A moment hierarchy for spins 1 on a triakis tetrahedron with a bridging site beside each edge

All 26 sites have spin s = 1. H = Σ J Sᵢ·Sⱼ over 54 bonds:
J = 1 on the path 1–2–…–8, 1–4, 1–7, 1–9, 1–10, 1–11, 2–4, 2–6, 2–7, 2–8, 2–9, 2–12, 2–13, 2–14, 2–15, 2–16, 3–6, 3–12, 3–17, 3–18, 4–6, 4–7, 4–10, 4–13, 4–17, 4–19, 4–20, 4–21, 5–7, 5–19, 5–22, 5–23, 6–8, 6–14, 6–18, 6–20, 6–22, 6–24, 6–25, 7–11, 7–15, 7–21, 7–23, 7–24, 7–26, 8–16, 8–25, 8–26
It has 2.5×10¹² states and 24 site symmetries. Enclose its ground-state energy E₀.

Bounds are rounded outwards (lower ones down, upper ones up). Gaps and percentages come from the printed bounds.

Luttinger–Tisza. As a matrix, J + diag(μ) ⪰ 0 for μ = 2.83 on {1,3,5,8}, 5.46 on {2,4,6,7}, 1.11 on {9,10,11,12,16,17,18,19,22,23,25,26} and 1.21 on {13,14,15,20,21,24}. Then H + ½Σ μSᵢ² is a sum of squares, and E₀ ≥ −½Σ μ s(s+1) = −½(4×2.83×2 + 4×5.46×2 + 12×1.11×2 + 6×1.21×2) ≥ −53.740. With s² instead, unentangled states have ⟨H⟩ ≥ −26.870.

Or split H into solvable pieces and their symmetry images, and add up the minima. S(A) sums the spins on the sites A:
  0.5 S(1,2,9)² ≥ 0 [12 images]
  0.5 S(2,4,13)² ≥ 0; likewise S(2,6,14)², S(2,7,15)², S(4,6,20)², S(4,7,21)² and S(6,7,24)²
Subtract the squares' s(s+1) terms, 27×2 = 54. So E₀ ≥ −54.

Matrix-product states of spin 2 keeping 10, 30, 100 and 300 multiplets (44 s) certify E₀ ≤ −30.764, −32.310, −33.131 and −33.335. From below, minimize ⟨H⟩ over moments that obey ⟨O†O⟩ ≥ 0 for O in a growing span of operators, and two commutator conditions that any ground state meets. Quadratics are Sᵢ·Sⱼ, Sᵢ×Sⱼ and the symmetric traceless tensors SᵢᵃSⱼᵇ (also with i = j). Gaps are relative to the best trial energy, −33.335:
  the identity and the 26 spins, which is Luttinger–Tisza with the best μ (25 moments, <0.1 s): E₀ ≥ −53.613, gap 61%
  + quadratics on the 54 bonds (294 moments, 0.2 s): E₀ ≥ −38.416, gap 15%
  + quadratics on 232 pairs within distance 2 (2104 moments, 9 s): E₀ ≥ −36.278, gap 8.8%
  + quadratics on all 325 pairs (2477 moments, 26 s): E₀ ≥ −36.261, gap 8.8%
  + ⟨[H, Sᵢ·Sⱼ×Sₖ]⟩ = 0 (2477 moments, 22 s): E₀ ≥ −36.256, gap 8.8%
  + ⟨[O†, [H, O]]⟩ ≥ 0 (2477 moments, 43 s): E₀ ≥ −36.101, gap 8.3%
So −1.3885 ≤ E₀/26 ≤ −1.2821. Entanglement gains at least −26.87 + 33.335 = 6.465, and the enclosure's width, 2.766, is 43% of that.

The quadratics gain 17.352 in reaching −36.261. That bound falls to −39.152 (17% of the gain lost) without Sᵢ·Sⱼ, falls to −46.755 (60% of the gain lost) without Sᵢ×Sⱼ and barely changes without the tensors.

Uncertified mean ⟨Sᵢ·Sⱼ⟩ in the last relaxation (trial state in brackets), for 76 of the 325 pairs:
  distance 1: −0.205 (−0.081) on 12 pairs like 1–2, −1.053 (−1.048) on 12 pairs like 1–9, −0.236 (−0.260) on 6 pairs like 2–4, −0.803 (−0.769) on 12 pairs like 2–9, −0.828 (−0.750) on 12 pairs like 2–13
  distance 2: 0.039 (−0.014) on 6 pairs like 1–3, 0.010 (−0.187) on 4 pairs like 1–6
  distance 3: −0.038 (0.182) on 12 pairs like 1–18
The pieces' gap of 62% arises as the trial state's unrounded correlations give 0.5 S(1,2,9)² ≈ 1.1 against 0 and 0.5 S(2,4,13)² ≈ 1.2 against 0.

With ⟨H⟩ at most the trial energy, quadratics and commutators certify that in any ground state ⟨Sᵢ·Sⱼ⟩, averaged over the 12 pairs like 1–2, is in [−0.768, 0.42], which leaves its sign open. Likewise S(S+1) ≤ 186.9, so the total spin is at most 13.